Sum-rule bounds on the π polarizability of OCHCHCHCHCHCHO

C₆H₆O₂ is the planar all-trans zigzag O–CH–CH–CH–CH–CH–CH–O, numbered 1 to 8 in that order. Its chain bonds lie in the yz plane at ±30° to +y, with the even atoms towards +z, and all its angles are 120°. Its bonds, and their symmetric copies, are O1–C2 = 1.22, C2–C3 = 1.47, C3–C4 = 1.36, C4–C5 = 1.45 and C–H = 1.09 Å. Ĥ is the Coulomb Hamiltonian of 8 π electrons (50 more are frozen) in 8 orbitals: π₁² π₂² π₃² π₄² of Hartree–Fock (RHF) in cc-pVDZ, and the 4 virtual π combinations closest to the STO-3G space. Its rounded integrals define a finite-basis problem, not the continuum one. Energies are in Eh, with totals counted from E(RHF) = −380.404 Eh. The Fock levels are π₁ −0.551 (20% each on O1 and O8), π₂ −0.541 (26% each on O1 and O8), π₃ −0.465 (26% each on C4 and C5), π₄ −0.352 (28% each on C3 and C6), π₅ 0.099 (17% each on C3 and C6), π₆ 0.213 (22% each on C2 and C7), π₇ 0.317 (22% each on C2 and C7) and π₈ 0.381 (21% each on C4 and C5). Percentages are uncertified weights of orbitals on atoms and, below, of vectors in excitations i → a of the RHF determinant (only the largest are listed).

ψ is the lowest of 900 ¹Ag states (in C₂h). An excited state n, at ω above it, has strength s = |⟨n|Y|ψ⟩|², where Y sums the electrons' coordinates. Bound α_yy = 2Σs/ω, and likewise α_zz, in atomic units, from the sums m_k = Σsωᵏ, which are expectation values in ψ, and a sharp floor under ω. Bounds are rounded outwards. Widths are taken from the printed bounds; other table entries, intermediate steps and diagnostics use unrounded values.

Y takes ψ into 864 excited ¹Bu states, as 73% π₄ → π₅ and 7.8% π₃ → π₆. The lowest (73% π₄ → π₅) has ω ≥ Δ = 0.325. Both ψ and Δ come from an untimed diagonalization, and are then verified. The sums are m₀ = 9.26879, m₁ = 3.28296, m₂ = 1.22205 and m₃ = 0.495505. Putting every ω at Δ gives Unsöld's α_yy ≤ 2m₀/Δ = 18.538/0.325 ≈ 57.1. The mean is a₁ = m₁/m₀ = 0.35420, so by convexity α_yy ≥ 18.538/0.35420 ≈ 52.3. With the variance b₁² = m₂/m₀ − a₁² ≈ 0.00639, the worst case is a 2×2 matrix with elements a₁, b₁ and a* that has one level at Δ. That needs a* = 0.325 + 0.00639/(0.35420 − 0.325) ≈ 0.544, so α_yy ≤ 18.538/(0.35420 − 0.00639/0.5439) ≈ 54.2. From m₃ the true element is a₂ ≈ 0.7037, and 18.538/(0.35420 − 0.00639/0.7037) ≈ 53.71 is a lower bound again. In general the sums through m_2k fix k Lanczos steps, and α_yy = 2m₀/(a₁ − b₁²/(a₂ − b₂²/…)). As the derivatives of 1/ω alternate in sign, this is too low when cut off after a_k (Gauss), and too high when closed by the a* that puts a pole at Δ (Radau):
k | a_k | b_k | a* | α_yy ≥ | ≤ | width/middle
1 | 0.3542 | 0.07994 | 0.5439 | 52.3 | 54.2 | 3.6%
2 | 0.7037 | 0.2583 | 0.7427 | 53.71 | 53.93 | 0.41%
3 | 1.013 | 0.3057 | 0.6710 | 53.860 | 53.888 | 0.052%
4 | 1.233 | 0.4526 | 0.6898 | 53.8741 | 53.8789 | 0.0089%

The 4 steps take 4 ms. At k = 2, Gauss puts the rounded strengths 8.849 at 0.337 and 0.420 at 0.721, and Radau 7.826 at 0.325, 1.374 at 0.489 and 0.069 at 0.987. The uncertified spectrum's main lines are 6.28 at 0.326 (73% π₄ → π₅), 1.99 at 0.343 (19% π₂ → π₅) and 0.385 at 0.487 (45% π₄ → π₇). Radau's pole at Δ gives 89% of its bound, and the real level 72% of α_yy. The upper side has 22% of the unrounded slack. The oscillator strengths sum to 2m₁ = 6.57, against 8 active electrons.

Z takes ψ into 864 excited ¹Bu states, as 22% π₁ → π₈, 20% π₂ → π₇ and 14% π₃ → π₆. The lowest (73% π₄ → π₅) has ω ≥ Δ = 0.325. Here m₀ = 2.012, so α_zz ≤ 4.024/0.325 ≈ 12.4, and then:
k | a_k | b_k | a* | α_zz ≥ | ≤ | width/middle
1 | 0.5613 | 0.1331 | 0.3999 | 7.16 | 7.79 | 8.4%
2 | 0.5696 | 0.2578 | 0.7165 | 7.588 | 7.677 | 1.2%
3 | 0.9452 | 0.3359 | 0.8184 | 7.652 | 7.665 | 0.17%

By each table's last row, the difference α_yy − α_zz lies in [46.2091, 46.2269], and its sign is settled at k = 1. At a frequency ν < 0.325, 2/ω becomes 1/(ω − ν) + 1/(ω + ν). At k = 4, the ν² coefficient of α_yy lies in [475.72, 476.39], and α_yy(ν) in:
ν | k = 1 | k = 2 | k = 4
0.098 | [56.6, 59.3] | [58.59, 58.98] | [58.879, 58.894]
0.2 | [76.8, 85.4] | [82.4, 84.5] | [83.80, 83.97]
0.29 | [158, 253] | [204, 246] | [228.3, 237.9]

Changing O1–C2 from 1.22 Å, with new orbitals:
O1–C2 | Δ | m₀ | a₁ | b₁ | α_yy at k = 1 | at k = 4
1.10 Å | 0.346 | 8.448 | 0.3908 | 0.105 | [43.2, 45.4] | [45.2518, 45.2552]
1.30 Å | 0.299 | 9.862 | 0.3317 | 0.0713 | [59.4, 61.6] | [60.8636, 60.8701]
1.50 Å | 0.233 | 11.73 | 0.2767 | 0.0720 | [84.7, 89.6] | [87.253, 87.278]

So α_yy rises at each step from 1.10 Å to 1.50 Å.